The second electron miniband of a nonpolar ZnO/MgZnO superlattice with seven layers in 10.1 nm

At zero in-plane momentum, an electron's envelope u(z) has H = −(d/dz) p (d/dz) + V, with p = (38.1/m) meV nm² for a relative mass m. These model layers repeat without end:

layer | material | d (nm) | V (meV) | m
1 | Mg0.3Zn0.7O | 0.8 | 420 | 0.3
2 | ZnO | 2 | 0 | 0.24
3 | Mg0.3Zn0.7O | 0.8 | 420 | 0.3
4 | ZnO | 2.5 | 0 | 0.24
5 | Mg0.1Zn0.9O | 1.5 | 140 | 0.26
6 | Mg0.3Zn0.7O | 0.5 | 420 | 0.3
7 | ZnO | 2 | 0 | 0.24

Enclose miniband 2 for all Bloch vectors, in meV.

All bounds are rounded outwards (lower ones down, upper ones up). Widths, gaps and percentages come from the printed bounds.

A free (Neumann) cut lets u jump, so it can only lower the levels. A hard (Dirichlet) one forces u = 0, and can only raise them. Neither leaves any dependence on the Bloch vector. Cutting all seven interfaces leaves boxes with levels V + p(jπ/d)², from j = 0 if free and j = 1 if hard. Here p ≈ 127, 159, 127, 159, 146.5, 127, 159 and pπ²/d² ≈ 1958, 392, 1958, 251, 643, 5014, 392. Rounded outwards, the free levels start 0, 0, 0 and the hard ones 251, 392, 392.

Cutting through the middles of layers 1, 3 and 6 leaves three wells.

between layers | lowest free levels ≥ | lowest hard levels ≤
1 and 3 | 92.2 | 193.4, 782.6
3 and 6 | 68.0, 226.7 | 96.7, 344.9
6 and 1 | 80.8, 402.7 | 212.8

Sorted, these put miniband 2 in [80.8, 193.4] and miniband 3 above 92.2, which doesn't separate them.

Each level is certified by a count. A layer's solution with end values u and w gives ⟨H − E⟩ = a(u² + w²) − 2buw, where q = √(|E − V|/p), a = pq cot qd and b = pq/sin qd (hyperbolic if E < V). Adding these forms gives an exact Schur complement, a cyclic matrix in which neighbouring interfaces couple by −b (the last by +b if u is antiperiodic). So the levels below E number Σ ⌊qd/π⌋, over layers with E > V, plus that matrix's negative pivots (Wittrick–Williams).

By Floquet theory the bottom of miniband 2 is the second antiperiodic level. At E = 106.4, with p and q unrounded in the later columns:

layer | E − V | q | qd | a | b
1 | −313.6 | 1.5714 | 1.257 | 234.711 | 123.540
2 | 106.4 | 0.8187 | 1.637 | −8.664 | 130.254
3 | −313.6 | 1.5714 | 1.257 | 234.711 | 123.540
4 | 106.4 | 0.8187 | 2.047 | −66.986 | 146.213
5 | −33.6 | 0.4788 | 0.718 | 113.941 | 89.772
6 | −313.6 | 1.5714 | 0.786 | 304.235 | 229.634
7 | 106.4 | 0.8187 | 1.637 | −8.664 | 130.254

From the interface before layer 1, the diagonal is 226.047, 226.047, 226.047, 167.725, 46.955, 418.176, 295.571 and the corner entry 130.254. These rounded entries have pivots 226, 159, 119, 39.5, −494, 434, 0.33, of the same signs as the exact ones, so the count is 0 + 1 = 1 and the bottom is above 106.4.

The top of miniband 2 is the second periodic level. At E = 117.9:

layer | E − V | q | qd | a | b
1 | −302.1 | 1.5423 | 1.234 | 232.163 | 124.631
2 | 117.9 | 0.8618 | 1.724 | −21.066 | 138.421
3 | −302.1 | 1.5423 | 1.234 | 232.163 | 124.631
4 | 117.9 | 0.8618 | 2.154 | −90.352 | 163.952
5 | −22.1 | 0.3883 | 0.583 | 108.500 | 92.378
6 | −302.1 | 1.5423 | 0.771 | 302.461 | 230.468
7 | 117.9 | 0.8618 | 1.724 | −21.066 | 138.421

From the interface before layer 1, the diagonal is 211.097, 211.097, 211.097, 141.811, 18.148, 410.961, 281.395 and the corner entry −138.421. These rounded entries have pivots 211, 138, 71.8, −74.6, 378, 388, −0.043, of the same signs as the exact ones, so the count is 0 + 2 = 2 and the top is below 117.9.

Bisecting on the same count gives the levels for each choice of cut:

cut at | bottom ≥ | top ≤ | excess over the last row's width | time
every interface | 0 | 392 | 3318% | –
every barrier | 80.8 | 193.4 | 882% | 0.4 s
middle of layer 1 only | 105.7 | 147.1 | 261% | 0.1 s on average
middle of layer 2 only | 101.3 | 128.2 | 135% | –
middle of layer 3 only | 98.3 | 118.4 | 75% | –
middle of layer 4 only | 85.9 | 148.6 | 447% | –
middle of layer 5 only | 105.3 | 118.6 | 16% | –
middle of layer 6 only | 91.0 | 124.5 | 192% | –
middle of layer 7 only | 104.1 | 134.9 | 169% | –
no cut | 106.43 | 117.90 | – | 0.1 s

The free cut in layer 6 loses about 15 at the bottom. Adding γu² just after it and subtracting γu² just before it changes nothing in the uncut crystal, but makes the bound 102.22 at γ = 62, 106.41 at γ = 120 and 86.82 at γ = 250 meV nm. These γ are chosen from the uncut crystal's edge state, as about half, once and twice its p(du/dz)/u ≈ 124 there.

With no cut, the bottom is also at most 106.44 and the top at least 117.89, so the width lies in [11.45, 11.47]. Miniband 1 ends in [77.26, 77.27], so the gap below lies in [29.16, 29.18]. Miniband 3 starts in [148.51, 148.52], so the gap above lies in [30.61, 30.63].